The vorticity at which a superconducting disc nucleates in a non-uniform field

The linearized Ginzburg–Landau operator H = (−i∇ − A)² + 4r² acts on the continuum disc r < 1, with ∂ψ/∂r = 0 at r = 1. The field is B = 2 + 8r², plus a line of 0.5 flux quanta at the centre, where ψ vanishes, so A_φ = 0.5/r + r + 2r³. Which angular factor e^(imφ) has the lowest level E, and what is E?

Bounds are rounded outwards (lower ones down, upper ones up). Gaps come from the printed numbers.

The enclosed flux is Φ = 0.5 + r² + 2r⁴ quanta, and sector m has the potential (m − Φ)²/r² + 4r². Since 0.5 ≤ Φ ≤ 3.5, any m < 0 or m > 4 has a higher potential everywhere than the nearer of those two, and can't be lowest. Put x = r² and write the radial function as r^|m − 0.5| f(x). For f > 0 obeying the boundary conditions, a sector's lowest level lies within the range of Hf/f (Barta). When its numerator and denominator are expanded in x^j(1 − x)^(n − j), with n the larger degree, Hf/f is a weighted mean of the ratios of their coefficients. Numerical solutions suggest separating the sectors at 5.2.

m = 1: Hf = −4x f″ − 6f′ − (1 − 3x − 4x² − 4x³)f, with f′(1) = −(1/4)f(1).
  f = 9 − 9x + 4x², f′ = −9 + 8x,
  Hf/f = (45 − 44x + 5x² + 12x³ − 20x⁴ + 16x⁵)/(9 − 9x + 4x²).
The ratios are 45/9 ≈ 5.00, 181/36 ≈ 5.03, 279/58 ≈ 4.81, 213/48 ≈ 4.44, 68/21 ≈ 3.24, 14/4 ≈ 3.50, all below 5.2.

m = 0: Hf = −4x f″ − 6f′ + (1 + 7x + 4x² + 4x³)f, with f′(1) = −(1/4)f(1).
  f = 7 − 5x + 2x², f′ = −5 + 4x,
  Hf/f = (37 + 4x − 5x² + 22x³ − 12x⁴ + 8x⁵)/(7 − 5x + 2x²).
The ratios are 37/7 ≈ 5.29, 189/30 ≈ 6.30, 381/52 ≈ 7.33, 401/46 ≈ 8.72, 218/21 ≈ 10.38, 54/4 ≈ 13.50, all above 5.2.

m = 2: Hf = −4x f″ − 10f′ − (3 + x − 4x² − 4x³)f, with f′(1) = −(3/4)f(1).
  f = 10 − 9x + 3x², f′ = −9 + 6x,
  Hf/f = (60 − 67x + 40x² + x³ − 24x⁴ + 12x⁵)/(10 − 9x + 3x²).
The ratios are 60/10 ≈ 6.00, 233/41 ≈ 5.68, 372/67 ≈ 5.55, 319/55 ≈ 5.80, 130/23 ≈ 5.65, 22/4 ≈ 5.50, all above 5.2.

m = 3: Hf = −4x f″ − 14f′ − (5 + 5x − 4x² − 4x³)f, with f′(1) = −(5/4)f(1).
  f = 11 − 9x + 2x², f′ = −9 + 4x,
  Hf/f = (71 − 82x + 79x² − 2x³ − 28x⁴ + 8x⁵)/(11 − 9x + 2x²).
The ratios are 71/11 ≈ 6.45, 273/46 ≈ 5.93, 461/76 ≈ 6.07, 453/62 ≈ 7.31, 232/25 ≈ 9.28, 46/4 ≈ 11.50, all above 5.2.

m = 4: Hf = −4x f″ − 18f′ − (7 + 9x − 4x² − 4x³)f, with f′(1) = −(7/4)f(1).
  f = 13 − 11x + 2x², f′ = −11 + 4x,
  Hf/f = (107 − 128x + 137x² − 10x³ − 36x⁴ + 8x⁵)/(13 − 11x + 2x²).
The ratios are 107/13 ≈ 8.23, 407/54 ≈ 7.54, 695/88 ≈ 7.90, 703/70 ≈ 10.04, 378/27 ≈ 14.00, 78/4 ≈ 19.50, all above 5.2.

So the ground state has m = 1. Polynomials fitted to flatten Hf/f about the numerical energies, checked exactly, for it and for m = 2, which lies about 1.23 higher:
degree | E ≥ | E ≤ | m = 2 level ≥ | ≤ | E's gap/splitting | seconds
3 | 4.31 | 4.55 | 5.58 | 5.74 | 0.20 | 0.01
4 | 4.404 | 4.460 | 5.649 | 5.677 | 0.046 | 0.02
6 | 4.43023 | 4.43079 | 5.66259 | 5.66283 | 4.6e-4 | 0.02
8 | 4.430495 | 4.430512 | 5.6627023 | 5.6627104 | 1.4e-5 | 0.03
11 | 4.430503162 | 4.430503176 | 5.6627063247 | 5.6627063280 | 1.1e-8 | 0.05

The candidate sectors' lowest levels are about 8.339 (m = 0), 4.431 (m = 1), 5.663 (m = 2), 8.479 (m = 3) and 13.221 (m = 4).

The lowest sector as B is scaled, with the flux line fixed:
factor | m | lower | upper
0.3 | 1 | 3.2261 | 3.2262
0.55 | 1 | 3.3558 | 3.3559
0.85 | 1 | 3.9665 | 3.9666
1 | 1 | 4.4305 | 4.4306
1.1 | 1 | 4.7877 | 4.7878